Frustration among ten commuting Pauli strings on five qubits

Each site has a spin ½ with Pauli matrices X, Y, Z, and a string is a product of these. Using the relations among its commuting terms, find the lowest eigenvalue E₀ of
  (a) H = −Z₁Y₃Y₄ − 2Y₁X₃Y₅ + 3X₁X₄Z₅ + Z₂X₃X₄ − Y₂Y₃Z₅ − X₂Y₄Y₅ − 2Z₁Y₂Y₄Z₅ + 3Y₁Z₂X₄Y₅ − X₁Z₃Y₄Y₅ + 3X₂Z₃X₄Z₅
  (b) H = −3Z₁X₂Z₃ + 3Y₁Y₂Z₄ − 5X₁Z₂Y₅ − 4Y₂X₃Z₅ − 5X₂Y₄X₅ − 3Z₃Z₄Y₅ − 2X₁X₂X₃X₅ + 4Y₁Z₂X₄X₅ − 3Z₂X₃Y₄Y₅ − 4X₂Z₃X₄Z₅
  (c) H = −Y₁X₃Y₅ − 3X₂X₃Z₄ + 3Y₂Y₃Z₅ + Z₂Y₄Y₅ + 3X₁X₂Z₃X₄ − Z₁X₂X₃Z₅ + 3Y₁Y₂Z₃X₅ − 3X₁Z₂Y₃Y₅ + X₁Y₂Y₄Z₅ − 2Y₁X₂Z₄Y₅
  (d) H = −Z₁X₂Z₅ − 2Y₁Z₃Y₅ − X₁Z₄X₅ + Z₁Z₂Y₃Y₅ − 2Y₁Y₂X₃Z₅ − 2X₁X₂Z₃X₅ − Z₁Y₂Y₄X₅ − Z₁Z₃Z₄Z₅ − 2X₂Y₃Y₄Z₅ − Y₂Z₃X₄Y₅

(a) Give each string the sign that H favours: g₁ = Z₁Y₃Y₄, g₂ = Y₁X₃Y₅, g₃ = −X₁X₄Z₅, g₄ = −Z₂X₃X₄, g₅ = Y₂Y₃Z₅, g₆ = X₂Y₄Y₅, g₇ = Z₁Y₂Y₄Z₅, g₈ = −Y₁Z₂X₄Y₅, g₉ = X₁Z₃Y₄Y₅, g₁₀ = −X₂Z₃X₄Z₅. With the projectors uₖ = (1 − gₖ)/2,
  H = −18 + 2u₁ + 4u₂ + 6u₃ + 2u₄ + 2u₅ + 2u₆ + 4u₇ + 6u₈ + 2u₉ + 6u₁₀.

Where a product is −1, at least one factor is −1. Among the frustrated products are
  g₁g₂g₉ = (−X₁Z₃Y₄Y₅)(X₁Z₃Y₄Y₅) = −1, so u₁ + u₂ + u₉ ≥ 1
  g₃g₆g₇g₈ = (−X₁X₂Z₄X₅)(Z₁Y₂Y₄Z₅)(−Y₁Z₂X₄Y₅) = (Y₁Z₂X₄Y₅)(−Y₁Z₂X₄Y₅) = −1, so u₃ + u₆ + u₇ + u₈ ≥ 1
With weights 2 and 2 they add up to 2u₁ + 2u₂ + 2u₃ + 2u₆ + 2u₇ + 2u₈ + 2u₉ ≥ 4. No coefficient exceeds H's, so E₀ ≥ −18 + 4 = −14.

The strings g₁, g₂, g₃, g₄ and g₅ are independent, so some state has g₁ = g₂ = g₃ = g₄ = g₅ = 1. In it
  g₆ = −g₁g₂g₃g₄g₅ = −1
  g₇ = g₁g₅ = 1
  g₈ = g₂g₄ = 1
  g₉ = −g₁g₂ = −1
  g₁₀ = g₄g₅ = 1
It pays for g₆ and g₉, and has energy −18 + 2 + 2 = −14. The bounds meet, so E₀ = −14.

(b) Let g₁ = Z₁X₂Z₃, g₂ = −Y₁Y₂Z₄, g₃ = X₁Z₂Y₅, g₄ = Y₂X₃Z₅, g₅ = X₂Y₄X₅, g₆ = Z₃Z₄Y₅, g₇ = X₁X₂X₃X₅, g₈ = −Y₁Z₂X₄X₅, g₉ = Z₂X₃Y₄Y₅, g₁₀ = X₂Z₃X₄Z₅. Then
  H = −36 + 6u₁ + 6u₂ + 10u₃ + 8u₄ + 10u₅ + 6u₆ + 4u₇ + 8u₈ + 6u₉ + 8u₁₀.

Among the frustrated products are
  g₂g₅g₈ = (Y₁Z₂X₄X₅)(−Y₁Z₂X₄X₅) = −1, so u₂ + u₅ + u₈ ≥ 1
  g₅g₆g₁₀ = (−X₂Z₃X₄Z₅)(X₂Z₃X₄Z₅) = −1, so u₅ + u₆ + u₁₀ ≥ 1
  g₁g₃g₈g₁₀ = (Y₁Y₂Z₃Y₅)(−Y₁Z₂X₄X₅)(X₂Z₃X₄Z₅) = (−X₂Z₃X₄Z₅)(X₂Z₃X₄Z₅) = −1, so u₁ + u₃ + u₈ + u₁₀ ≥ 1
  g₂g₄g₈g₉ = (−Y₁X₃Z₄Z₅)(−Y₁Z₂X₄X₅)(Z₂X₃Y₄Y₅) = (−Z₂X₃Y₄Y₅)(Z₂X₃Y₄Y₅) = −1, so u₂ + u₄ + u₈ + u₉ ≥ 1
With weights 4, 6, 2 and 2 they add up to 2u₁ + 6u₂ + 2u₃ + 2u₄ + 10u₅ + 6u₆ + 8u₈ + 2u₉ + 8u₁₀ ≥ 14, so E₀ ≥ −36 + 14 = −22.

The strings g₁, g₂, g₃, g₄ and g₅ are independent, so some state has g₁ = g₂ = g₃ = g₄ = g₅ = 1. In it
  g₆ = −g₁g₂g₃ = −1
  g₇ = g₃g₄ = 1
  g₈ = −g₂g₅ = −1
  g₉ = g₄g₅ = 1
  g₁₀ = g₁g₂g₃g₅ = 1
It pays for g₆ and g₈, and has energy −36 + 6 + 8 = −22. The bounds meet, so E₀ = −22.

(c) Let g₁ = Y₁X₃Y₅, g₂ = X₂X₃Z₄, g₃ = −Y₂Y₃Z₅, g₄ = −Z₂Y₄Y₅, g₅ = −X₁X₂Z₃X₄, g₆ = Z₁X₂X₃Z₅, g₇ = −Y₁Y₂Z₃X₅, g₈ = X₁Z₂Y₃Y₅, g₉ = −X₁Y₂Y₄Z₅, g₁₀ = Y₁X₂Z₄Y₅. Then
  H = −21 + 2u₁ + 6u₂ + 6u₃ + 2u₄ + 6u₅ + 2u₆ + 6u₇ + 6u₈ + 2u₉ + 4u₁₀.

Among the frustrated products are
  g₁g₃g₇ = (Y₁Y₂Z₃X₅)(−Y₁Y₂Z₃X₅) = −1, so u₁ + u₃ + u₇ ≥ 1
  g₆g₇g₈ = (−X₁Z₂Y₃Y₅)(X₁Z₂Y₃Y₅) = −1, so u₆ + u₇ + u₈ ≥ 1
  g₂g₃g₇g₁₀ = (Z₂Z₃Z₄Z₅)(−Y₁Y₂Z₃X₅)(Y₁X₂Z₄Y₅) = (−Y₁X₂Z₄Y₅)(Y₁X₂Z₄Y₅) = −1, so u₂ + u₃ + u₇ + u₁₀ ≥ 1
  g₃g₄g₈g₉ = (X₂Y₃Y₄X₅)(X₁Z₂Y₃Y₅)(−X₁Y₂Y₄Z₅) = (X₁Y₂Y₄Z₅)(−X₁Y₂Y₄Z₅) = −1, so u₃ + u₄ + u₈ + u₉ ≥ 1
With weights 2, 2, 2 and 2 they add up to 2u₁ + 2u₂ + 6u₃ + 2u₄ + 2u₆ + 6u₇ + 4u₈ + 2u₉ + 2u₁₀ ≥ 8, so E₀ ≥ −21 + 8 = −13.

The strings g₁, g₂, g₃, g₄ and g₅ are independent, so some state has g₁ = g₂ = g₃ = g₄ = g₅ = 1. In it
  g₆ = g₁g₂g₃g₄g₅ = 1
  g₇ = −g₁g₃ = −1
  g₈ = g₂g₄g₅ = 1
  g₉ = −g₂g₃g₅ = −1
  g₁₀ = g₁g₂ = 1
It pays for g₇ and g₉, and has energy −21 + 6 + 2 = −13. The bounds meet, so E₀ = −13.

(d) Let g₁ = Z₁X₂Z₅, g₂ = Y₁Z₃Y₅, g₃ = X₁Z₄X₅, g₄ = −Z₁Z₂Y₃Y₅, g₅ = Y₁Y₂X₃Z₅, g₆ = X₁X₂Z₃X₅, g₇ = Z₁Y₂Y₄X₅, g₈ = Z₁Z₃Z₄Z₅, g₉ = X₂Y₃Y₄Z₅, g₁₀ = Y₂Z₃X₄Y₅. Then
  H = −14 + 2u₁ + 4u₂ + 2u₃ + 2u₄ + 4u₅ + 4u₆ + 2u₇ + 2u₈ + 4u₉ + 2u₁₀.

Among the frustrated products are
  g₁g₂g₆ = (−X₁X₂Z₃X₅)(X₁X₂Z₃X₅) = −1, so u₁ + u₂ + u₆ ≥ 1
  g₂g₃g₈ = (−Z₁Z₃Z₄Z₅)(Z₁Z₃Z₄Z₅) = −1, so u₂ + u₃ + u₈ ≥ 1
With weights 2 and 2 they add up to 2u₁ + 4u₂ + 2u₃ + 2u₆ + 2u₈ ≥ 4, so E₀ ≥ −14 + 4 = −10.

The strings g₁, g₂, g₃, g₄ and g₇ are independent, so some state has g₁ = g₃ = g₄ = g₇ = 1, g₂ = −1. In it
  g₅ = −g₁g₂g₄ = 1
  g₆ = −g₁g₂ = 1
  g₈ = −g₂g₃ = 1
  g₉ = g₄g₇ = 1
  g₁₀ = −g₂g₃g₇ = 1
It pays for g₂, and has energy −14 + 4 = −10. The bounds meet, so E₀ = −10.